H in a slab of width 8 and in a magnetic field of 0.6, m = −1: bounding the mean square radius from both sides by a moment bootstrap

An electron moves at distance r from a nucleus of charge 1 fixed at the origin. A magnetic field of strength 0.6 is parallel to z. In the symmetric gauge, and with spin left out, it adds 0.6²/8 times the squared distance from the axis, and 0.6/2 times the angular momentum about it. A hard wall confines it to −4 ≤ z ≤ 4. E is the lowest level with angular momentum −1 about the z axis. In atomic units
  H = −∇²/2 + V, with V = −1/r + 9(r² − z²)/200 − 3/10.
Take it as known from a trial state that E ≤ −0.060574. The trial state's other means are not bounds, however. The task is to bound the mean square radius in the exact state, without a basis set.

The configurations are |z| ≤ r with −4 ≤ z ≤ 4. The lowest state is unique and has no nodes beyond those that its symmetry forces, so it is χ times a function of r and z that is even in z, where χ = x − iy. As ∇²χ = 0, ∇²(χf) = χΔf, where Δf = ∇²f + 2∇χ·∇f/χ. Then
  |∇r|² = 1, |∇z|² = 1, ∇r·∇z = z/r, Δr = 4/r, Δz = 0.
The quantity to bound is the mean of O = r². In the trial state, which comes from a large variational calculation, this mean is about 6.5 (computed).

Let ψ be the lowest state, ⟨X⟩ the mean of X with weight |ψ|², and g = ∇ ln(ψ/χ). For any function f, ⟨f(H − E)⟩ = 0, which after integrating by parts reads
  ⟨f|g|²/2 + f(V − E) − Δf/4⟩ = 0.
For any vector field Y, integrating by parts gives
  ⟨Y·g + div Y/2⟩ = 0,
where div includes the weight |χ|², so that div(h∇v) = ∇h·∇v + hΔv. Here Y and ∇f must stay bounded near the charges, have no jumps, and grow at most like a power, so that no boundary term is left. The bootstrap keeps a few of these identities, forgets that they come from a wave function, and allows any probability distribution of the configuration and of g that satisfies them. The bound is the most extreme mean of any allowed distribution. An identity that this distribution already satisfies can't improve it alone. One that it violates may not either, if other distributions tie with it. To prove a bound, add the identities with multipliers, so that f and Y become sums. Completing the square in g gives
  ⟨f(V − E) − Δf/4 + div Y/2 − |Y|²/(2f)⟩ ≤ 0, provided that f ≥ 0.
As f ≥ 0, this stays true with E raised to −0.060574. Call the function in these brackets U. Then if O + U ≥ C everywhere, ⟨O⟩ ≥ C, and if O − U ≤ C everywhere, ⟨O⟩ ≤ C. “Proved” means that this was verified rigorously for all configurations by Bernstein subdivision. Proved bounds are rounded outwards. Limits are for ε → 0⁺, and a vanishing probability can still add to a mean that is large there. The distributions are rounded, so they meet even the kept identities only to within about 3% of their terms.

Each round scans a list of 16 simple identities for single additions, taking each f with its matching Y. It also looks for groups, by adding all the identities up to some degree and, if they gain, dropping the least useful in turn. It sets aside additions that gain too little, are numerically doubtful, or would bring more than 6 new identities or 14 in all. Of the rest it keeps the one with the largest estimate of ln(old gap/new gap)/(n + 1), even if another has a better bound. Here n is the number of identities added, and the gap is to the trial state's mean of O. Any other additions shown are picked afterwards, and only if their bounds are worse and don't nearly tie. The tests on the distributions also come afterwards, and play no part in the choice.

First the lower bound. Start with (1) and (2):
  (1) f = 1: ⟨|g|²⟩/2 − ⟨1/r⟩ + 9⟨r² − z²⟩/200 − 3/10 − E = 0.
  (2) Y = ∇r: ⟨∇r·g⟩ + 2⟨1/r⟩ = 0.
With f = 4 and Y = 5∇r, ⟨O⟩ ≥ 2.1 is proved.

Round 1. Some of the candidate identities:
  (3) Y = z∇z: ⟨z∇z·g⟩ + 1/2 = 0.
  (4) Y = r∇r: ⟨r∇r·g⟩ + 5/2 = 0.
  (5) f = r²: ⟨r²|g|²⟩/2 − 5/2 − ⟨r⟩ + 9⟨r²(r² − z²)⟩/200 − 3⟨r²⟩/10 − E⟨r²⟩ = 0.
  (6) Y = r²∇r: ⟨r²∇r·g⟩ + 3⟨r⟩ = 0.
Adding identities to those kept so far would give (computed):
  (3) and (4): ⟨O⟩ ≥ 5.0
  (4): ⟨O⟩ ≥ 3.4
  (3): ⟨O⟩ ≥ 2.6
  (5) and (6): ⟨O⟩ ≥ 3.0
Keep (3) and (4). With f = 26 and Y = (13 + 8r)∇r − 2.6z∇z, ⟨O⟩ ≥ 4.96 is proved.
The allowed distribution with the smallest ⟨O⟩ is about this one (computed), which no wave function has:
  probability 0.86 at r = 2.06, z = 0.06 (at 88° to +z), with g = −1.13∇r + 0.006∇z
  probability 0.14 at r = 3.1, z = 3.1 (along +z), with g = −1.45∇r + 0.31∇z
  probability 0.1ε at r = ε, z = 0 (at the origin, at 90° to +z), with g = −0.5∇r

Round 2. Some of the candidate identities, tested on this distribution with E = −0.060574:
  (7) Y = rz∇z: ⟨rz∇z·g⟩ + ⟨r⟩/2 + ⟨z²/r⟩/2 = 0.
    Here the left side is −1.54 + 1.10 + 0.22 ≈ −0.22.
  (8) f = r: ⟨r|g|²⟩/2 − ⟨1/r⟩ − 1 + 9⟨r(r² − z²)⟩/200 − 3⟨r⟩/10 − E⟨r⟩ = 0.
    Here the left side is 1.41 − 0.56 − 1.00 + 0.34 − 0.66 + 0.13 ≈ −0.34.
  (5) as above.
    Here the left side is 3.20 − 2.50 − 2.21 + 0.70 − 1.50 + 0.30 ≈ −2.01.
  (6) as above.
    Here the left side is −5.66 + 6.62 ≈ 0.96.
  (9) f = z²: ⟨z²|g|²⟩/2 − 1/2 − ⟨z²/r⟩ + 9⟨z²(r² − z²)⟩/200 − 3⟨z²⟩/10 − E⟨z²⟩ = 0.
    Here the left side is 0.876 − 0.500 − 0.436 + 0.0006 − 0.405 + 0.082 ≈ −0.382.
  (10) Y = z²∇r: ⟨z²∇r·g⟩ + 3⟨z²/r⟩ = 0.
    Here the left side is −1.54 + 1.31 ≈ −0.23.
Adding identities to those kept so far would give (computed):
  (7): no gain (meaning under about 1% of what is left to gain)
  (5), (6), (7) and (8): ⟨O⟩ ≥ 6.09
  (9) and (10): ⟨O⟩ ≥ 5.16
  (8): no gain
Keep (5), (6), (7) and (8). Leaving one of them out would give, for example (computed):
  (6), (7) and (8) alone: no gain
  (5), (7) and (8) alone: ⟨O⟩ ≥ 5.88
With f = 73.44 − 19r + 1.3r² and Y = (27.4 + 7.5r − 1.6r²)∇r + (1.1rz − 6.25z)∇z, ⟨O⟩ ≥ 6.07 is proved.
One more round was tried, but did not end in a better proved bound.

Now the upper bound. Start with (1) and (2).
With f = 23 and Y = 12∇r, ⟨O⟩ ≤ 24.4 is proved.
The allowed distribution with the largest ⟨O⟩ is about this one (computed), which no wave function has:
  probability 0.6 at r = 4, z = 4 (at the wall, along +z), with g = −0.522∇r
  probability 0.4 at r = 6, z = 4 (at the wall, at 48° to +z), with g = −0.522∇r
  probability 0.034ε at r = ε, z = 0 (at the origin, at 90° to +z), with g = −0.522∇r

Round 1. Some of the candidate identities, tested on this distribution with E = −0.060574:
  (3) as above.
    Here the left side is −1.81 + 0.50 ≈ −1.31.
  (4) as above.
    Here the left side is −2.51 + 2.50 ≈ −0.01.
  (5) as above.
    Here the left side is 3.3 − 2.5 − 4.8 + 13.0 − 7.2 + 1.5 ≈ 3.3.
  (6) as above.
    Here the left side is −12.5 + 14.4 ≈ 1.9.
  (8) as above.
    Here the left side is 0.65 − 0.25 − 1.00 + 2.16 − 1.44 + 0.29 ≈ 0.41.
Adding identities to those kept so far would give (computed):
  (3) and (4): ⟨O⟩ ≤ 13.2
  (5) and (6): no gain
  (3): ⟨O⟩ ≤ 21.2
  (4): no gain
  (4) and (8): no gain
Keep (3) and (4). With f = 100 and Y = (50 + 18r)∇r − 22z∇z, ⟨O⟩ ≤ 13.3 is proved.
The allowed distribution with the largest ⟨O⟩ is about this one (computed), which no wave function has:
  probability 0.54 at r = 2.44, z = 0 (at 90° to +z), with g = −0.939∇r
  probability 0.46 at r = 4.66, z = 4 (at the wall, at 31° to +z), with g = −1.34∇r + 0.88∇z
  probability 0.07ε at r = ε, z = 0 (at the origin, at 90° to +z), with g = −0.5∇r

Round 2. Some of the candidate identities, tested on this distribution with E = −0.060574:
  (7) as above.
    Here the left side is −2.32 + 1.73 + 0.79 ≈ 0.20.
  (8) as above.
    Here the left side is 1.17 − 0.39 − 1.00 + 0.90 − 1.04 + 0.21 ≈ −0.15.
  (11) f = r³: ⟨r³|g|²⟩/2 − 9⟨r⟩/2 − ⟨r²⟩ + 9⟨r³(r² − z²)⟩/200 − 3⟨r³⟩/10 − E⟨r³⟩ = 0.
    Here the left side is 16.2 − 15.6 − 13.2 + 14.1 − 16.3 + 3.3 ≈ −11.5.
  (12) Y = r³∇r: ⟨r³∇r·g⟩ + 7⟨r²⟩/2 = 0.
    Here the left side is −34.6 + 46.2 ≈ 11.6.
  (9) as above.
    Here the left side is 2.01 − 0.50 − 1.58 + 1.89 − 2.21 + 0.45 ≈ 0.06.
  (10) as above.
    Here the left side is −4.30 + 4.74 ≈ 0.44.
Adding identities to those kept so far would give (computed):
  (7): ⟨O⟩ ≤ 13.0
  (8): no gain
  (11) and (12): ⟨O⟩ ≤ 10.6
  (9) and (10): ⟨O⟩ ≤ 12.3
Keep (11) and (12). Leaving one of them out would give, for example (computed):
  (11) alone: no gain
With f = 14 + 0.4r³ and Y = (9 − 0.9r + 0.7r³)∇r − 10.3z∇z, ⟨O⟩ ≤ 10.8 is proved.

Round 3. Some of the candidate identities:
  (13) f = rz²: ⟨rz²|g|²⟩/2 − ⟨r⟩/2 − 2⟨z²/r⟩ − ⟨z²⟩ + 9⟨rz²(r² − z²)⟩/200 − 3⟨rz²⟩/10 − E⟨rz²⟩ = 0.
  (14) Y = rz²∇r: ⟨rz²∇r·g⟩ + 7⟨z²⟩/2 = 0.
Adding identities to those kept so far would give (computed):
  (7): ⟨O⟩ ≤ 9.3
  (13) and (14): ⟨O⟩ ≤ 10.3
  (8): ⟨O⟩ ≤ 10.6
  (10): ⟨O⟩ ≤ 10.2
  (9) and (10): ⟨O⟩ ≤ 10.2
Keep (7). With f = 36.6 + 0.5r³ and Y = (21 + 2r + r³)∇r + (−2.3z − 3.5rz)∇z, ⟨O⟩ ≤ 9.4 is proved.
The allowed distribution with the largest ⟨O⟩ is left out, because once rounded it would make an addition that gains look useless.

Round 4. Adding identities to those kept so far would give (computed):
  (6): ⟨O⟩ ≤ 9.12
  (8): ⟨O⟩ ≤ 8.76
Keep (8). With f = 0.1 + 9r + 0.36r³ and Y = (5.1 + 3r + r³)∇r + (1.7z − 4rz)∇z, ⟨O⟩ ≤ 8.9 is proved.

Together, 6.07 ≤ ⟨O⟩ ≤ 8.9.